The 3dδ level of KF²⁷⁺ at R = 1.2 bohr

An electron in ℝ³ has H = −½Δ − 19/r_A − 9/r_B in atomic units, with A and B fixed 1.2 apart. In ξ = (r_A+r_B)/1.2 and η = (r_B−r_A)/1.2, 3dδ has axial angular momentum m = 2, no node in ξ and no node in η. We enclose the 3dδ eigenvalue E.

Bounds are rounded outwards (lower ones down, upper ones up). Gaps and percentages come from the printed numbers, unless stated otherwise.

At R = 0 the level is the 3d state of charge 28, at −392/9. At large R, 3dδ becomes A's n = 3 parabolic state with n₁ = 0, n₂ = 0, at −361/18. The multipole series −361/18 − 9/R + 324/(361R³) estimates −27.04, without proof.

With E = −(25/18)p², 2r_Ar_B(H−E) splits into
X = −∂(ξ²−1)∂ + 4/(ξ²−1) + p²(ξ²−1) − 33.6ξ on ξ > 1 and Y = −∂(1−η²)∂ + 4/(1−η²) + p²(1−η²) − 12η on |η| < 1.
Let α be X's lowest eigenvalue, and β Y's lowest. Both grow with p, and they cancel at the p of 3dδ. So any p and λ with α ≥ λ ≥ −β prove E ≥ −(25/18)p², and the reverse inequalities prove the reverse.

For a lower bound take p = 4.45 and λ = −15.7, and put ν = 33.6/2p = 336/89 and x = 8.9(ξ−1). Expand in Laguerre functions, f = x e^(−x/2) Σ cₖLₖ⁽²⁾(x), whose squared norms go as the binomials C(k+2,2). X is the diagonal 17.8(k+3/2) − ν(ν−1) − 33.6, plus D†D with D = x d/dx + x/2 − 247/89, minus 17.8/(x+17.8). D†D is a sum of squares that link neighbouring k. The last term is −1 plus more squares, since f²x/(x+17.8) is the minimum of (f−d)² + xd²/17.8 over a second series d with coefficients dₖ. Dropping the squares that reach k ≥ 2 can only lower X + 15.7. It leaves a diagonal tail ≥ 32.9 and this form, exact in the proof and rounded here:
−2.677c₀² + 45.37c₁² + (1.775c₀ + 3c₁)² + (c₀ − d₀)² + 3(c₁ − d₁)² + 0.1685(d₀ − d₁)².
Gaussian elimination, here and below on the exact form, gives the pivots 1.17 (d₀), 0.618 (c₀), 3.11 (d₁), 10.5 (c₁). Each negative one counts an eigenvalue under λ, and with no negative pivot, α ≥ −15.7.

On series Σ (2l+1)uₗPₗ⁽²⁾(η) of associated Legendre functions, Y − 15.7 has the form Σ C(l+2,4)[(2l+1)(l²+l−27.7)uₗ² + 12(l+3)(uₗ−uₗ₊₁)² + 19.8025(l+3)(l+4)(uₗ−uₗ₊₂)²/(2l+3)]. Dropping the squares that reach l ≥ 8 leaves a tail ≥ 44.3 and this symmetric 6×6 band matrix:
l | diagonal | to l+1 | to l+2 | pivot
2 | 36.37 | −60 | −84.87 | 36.4
3 | 332.6 | −360 | −462.1 | 234
4 | 2178 | −1260 | −1512 | 909
5 | 9806 | −3360 | −3839 | 3328
6 | 25445 | −7560 | – | 7776
7 | 64886 | – | – | 28548
With no negative pivot, β ≥ 15.7 and E ≥ −(25/18)(4.45)² ≥ −27.51.

For an upper bound keep every square, but set the coefficients with k ≥ 2 or l ≥ 8 to zero, which can only raise α and β. At p = 4.41, λ = −15.8 and ν = 80/21, X + 15.8 gives
−3.043c₀² + 43.79c₁² + (1.810c₀ + 3c₁)² + 3(0.8095c₁)² + (c₀ − d₀)² + 3(c₁ − d₁)² + 0.1701(d₀ − d₁)² + 0.6803d₁²,
which is about −4.1 at (d₀, c₀, d₁, c₁) = (6, 8, 0, −1), so α < −15.8. Y − 15.8 gives Σ C(l+2,4)[(2l+1)(l²+l−27.8)uₗ² + 12(l+3)(uₗ−uₗ₊₁)² + 19.4481(l+3)(l+4)(uₗ−uₗ₊₂)²/(2l+3)], which is about −7520 at (u₂, u₃, u₄, u₅, u₆, u₇) = (100, 40, 14, 4, 1, 0). So β < 15.8 and E < −27.01.

Keeping N Laguerre and L Legendre terms, and tuning p, gives these bounds on E. The spreads are the distances between the two bounds on α, and on β, at the true p.
N | L | α spread | β spread | lower | upper | gap/(−E) | time
0 | 0 | – | – | −73.5 | none | – | 7 ms
2 | 2 | 0.02 | 20 | −59.8 | −24.6 | 129% | 8 ms
2 | 4 | 0.02 | 5 | −33.9 | −26.9 | 26% | 8 ms
2 | 6 | 0.02 | 0.1 | −27.34 | −27.21 | 0.48% | 9 ms
3 | 8 | 3×10⁻⁶ | 0.0008 | −27.22089 | −27.22014 | 0.0028% | 7 ms
3 | 10 | 3×10⁻⁶ | 3×10⁻⁶ | −27.2201810 | −27.2201756 | 2.0×10⁻⁵% | 8 ms
4 | 12 | 2×10⁻⁸ | 4×10⁻⁹ | −27.220176359 | −27.220176340 | 7.0×10⁻⁸% | 10 ms
The first row, with no squares, solves 6p + 16.8/p − 282.24/p² = 40.6. With long cuts but one whole group of squares omitted, the bound is −49.7 without p²(1−η²) (83% too low), −32.4 without 12(1−η) (19% too low), −29.4 without D†D (8.0% too low) and −27.37 without the differences of the dₖ (0.55% too low). The estimate −27.04 was 0.66% too high.

Uncertified, the eigenfunctions of X and Y for 3dδ have ⟨ξ⟩ = 1.408, ⟨ξ²⟩ = 2.036, ⟨η⟩ = 0.629 and ⟨η²⟩ = 0.443. So ⟨1/r_A⟩ = (5/3)(1.408 + 0.629)/(2.036 − 0.443) = 2.13, ⟨1/r_B⟩ = (5/3)(1.408 − 0.629)/(2.036 − 0.443) = 0.815. Their unrounded values give ⟨−½Δ⟩ = 20.6 and, by the virial theorem, dE/dR = 5.5.

Going through the components of 3d, cuts that reach a gap of 0.01% before rounding give:
level | ξ, η nodes | p | N | L | E
3dσ | 0, 2 | 6.2 | 3 | 12 | [−53.753, −53.751]
3dπ | 0, 1 | 4.6 | 3 | 9 | [−29.296, −29.293]
3dδ | 0, 0 | 4.4 | 3 | 8 | [−27.221, −27.220]
This proves 3dσ < 3dπ < 3dδ.